The hyperfine ground state of an organic radical with 34 nuclei

A spin 1/2, S₁, has H = Σ A S₁·I (model values, MHz) with 1 × ¹⁴N (I = 1, A = 60), 2 × ¹⁹F (I = 1/2, A = 50), 2 × ²H (I = 1, A = 40), 3 × ¹H (I = 1/2, A = 30), 9 × ¹H (I = 1/2, A = 15), 6 × ¹⁹F (I = 1/2, A = 6), 9 × ²H (I = 1, A = 3) and 2 × ¹⁹F (I = 1/2, A = −8). Bound the lowest energy E₀.

Bounds are rounded outwards (lower ones down, upper ones up), term by term in the sums for δ and for the coupled state. Errors come from the printed bounds.

E₀ is at least the sum of the minima of H's parts, and for spins a ≤ b a dot product lies between −a(b+1) and ab. Nucleus by nucleus, E₀ ≥ −60×(1/2)×(1 + 1) − 2×50×(1/2)×(1/2 + 1) − 2×40×(1/2)×(1 + 1) − 3×30×(1/2)×(1/2 + 1) − 9×15×(1/2)×(1/2 + 1) − 6×6×(1/2)×(1/2 + 1) − 9×3×(1/2)×(1 + 1) − 2×8×(1/2)×(1/2) = −441.75.

Call the groups' total spins S₂ to S₉. A star of bonds has no sign problem, so by Perron–Frobenius the ground state has each at its largest size, K = 1 for S₂, 2×1/2 = 1 for S₃, 2×1 = 2 for S₄, 3×1/2 = 3/2 for S₅, 9×1/2 = 9/2 for S₆, 6×1/2 = 3 for S₇, 9×1 = 9 for S₈ and 2×1/2 = 1 for S₉. Lieb–Mattis gives its total spin, S = |1 + 1 + 2 + 3/2 + 9/2 + 3 + 9 − 1 − 1/2| = 41/2. The collinear state gives E₀ ≤ −(1/2)×(60×1 + 50×1 + 40×2 + 30×3/2 + 15×9/2 + 6×3 + 3×9 + 8×1) = −177.75, and group by group E₀ ≥ −60×(1/2)×(1 + 1) − 50×(1/2)×(1 + 1) − 40×(1/2)×(2 + 1) − 30×(1/2)×(3/2 + 1) − 15×(1/2)×(9/2 + 1) − 6×(1/2)×(3 + 1) − 3×(1/2)×(9 + 1) − 8×(1/2)×1 = −279.75.

Slice the couplings into nested layers, each with one coupling to a sum of spins S(…):
  10 S₁·S₂ ≥ −10×(1/2)×(1 + 1) = −10
  10 S₁·S(2,3) ≥ −10×(1/2)×(2 + 1) = −15
  10 S₁·S(2,3,4) ≥ −10×(1/2)×(4 + 1) = −25
  15 S₁·S(2,3,4,5) ≥ −15×(1/2)×(11/2 + 1) = −48.75
  9 S₁·S(2…6) ≥ −9×(1/2)×(10 + 1) = −49.5
  3 S₁·S(2…7) ≥ −3×(1/2)×(13 + 1) = −21
  3 S₁·S(2…8) ≥ −3×(1/2)×(22 + 1) = −34.5
  −8 S₁·S₉ ≥ −8×(1/2)×1 = −4
So E₀ ≥ −207.75.

The negative couplings give at least −4, and the positive ones can be treated better. For spin 1/2 and A > 0 the ground state has every group up and the central spin down, mixed with single flip-flops. Its energy is −ΣAK/2 − δ, where the secular equation reads δ = Σ A²K/(2ΣAK + 2δ − A). Here 2ΣAK = 695 and A²K = 60²×1 = 3600, 50²×1 = 2500, 40²×2 = 3200, 30²×3/2 = 1350, 15²×9/2 = 1012.5, 6²×3 = 108, 3²×9 = 81. The right side falls with δ, so upper and lower bounds alternate, starting from half the largest A:
  δ ≤ 30 gives δ ≥ 3600/695 + 2500/705 + 3200/715 + 1350/725 + 1012.5/740 + 108/749 + 81/752 ≥ 5.17 + 3.54 + 4.47 + 1.86 + 1.36 + 0.14 + 0.1 = 16.64
  δ ≥ 16.64 gives δ ≤ 3600/668.28 + 2500/678.28 + 3200/688.28 + 1350/698.28 + 1012.5/713.28 + 108/722.28 + 81/725.28 ≤ 5.39 + 3.69 + 4.65 + 1.94 + 1.42 + 0.15 + 0.12 = 17.36
  δ ≤ 17.36 gives δ ≥ 3600/669.72 + 2500/679.72 + 3200/689.72 + 1350/699.72 + 1012.5/714.72 + 108/723.72 + 81/726.72 ≥ 5.375 + 3.677 + 4.639 + 1.929 + 1.416 + 0.149 + 0.111 = 17.296
  δ ≥ 17.296 gives δ ≤ 3600/669.592 + 2500/679.592 + 3200/689.592 + 1350/699.592 + 1012.5/714.592 + 108/723.592 + 81/726.592 ≤ 5.377 + 3.679 + 4.641 + 1.93 + 1.417 + 0.15 + 0.112 = 17.306
So E₀ ≥ −4 − (695/4 + 17.306) = −195.056.

From above, couple spins of sizes a and b to c (a ⊗ b → c), step by step. In a coupled state Sᵢ acts as gᵢS(X) (projection theorem), with g = 1 at first. Joining X to Y adds the energy G times the product S(X)·S(Y), where G = Σ A gᵢgⱼ over the bonds between them:
  Align S(2…6) to 10: g = 1/10 for spin 1, 3/20 for spin 3/2, 1/5 for spin 2 and 9/20 for spin 9/2.
  S₁ with S(2…6), 1/2 ⊗ 10 → 19/2: product (99.75 − 0.75 − 110)/2 = −5.5, G = 60×(1/10) + 50×(1/10) + 40×(1/5) + 30×(3/20) + 15×(9/20) = 30.25, energy −166.375; g scales by (0.75 − 5.5)/99.75 = −1/21 and 22/21.
  S(1…6) with S₇, 19/2 ⊗ 3 → 25/2: product (168.75 − 99.75 − 12)/2 = 28.5, G = 6×(−1/21) = −2/7, energy −57/7; g scales by (99.75 + 28.5)/168.75 = 19/25 and 6/25.
  S(1…7) with S₉, 25/2 ⊗ 1 → 23/2: product (143.75 − 168.75 − 2)/2 = −13.5, G = −8×(−19/525) = 152/525, energy −684/175; g scales by (168.75 − 13.5)/143.75 = 27/25 and −2/25.
  S(1…7,9) with S₈, 23/2 ⊗ 9 → 41/2: product (440.75 − 143.75 − 90)/2 = 103.5, G = 3×(−171/4375) = −513/4375, energy < −12.136.
So E₀ ≤ −166.375 − 57/7 − 684/175 − 12.136 < −190.56, with S = 41/2.

Diagonalizing 153 states certifies −194.92 ≤ E₀ ≤ −194.91 MHz. Measured from the upper end, and relative to the 17.16 that it gains below the collinear state, the errors are 1438% for nuclei, 494% for groups, 75% for layers, 0.85% for δ and 25% for the coupled state. At total Sᶻ = 41/2, ⟨Sᶻ⟩ ≈ −0.451 for S₁, 0.979 for S₂, 0.984 for S₃, 1.976 for S₄, 1.487 for S₅, 4.480 for S₆, 2.995 for S₇, 8.994 for S₈ and −0.944 for S₉.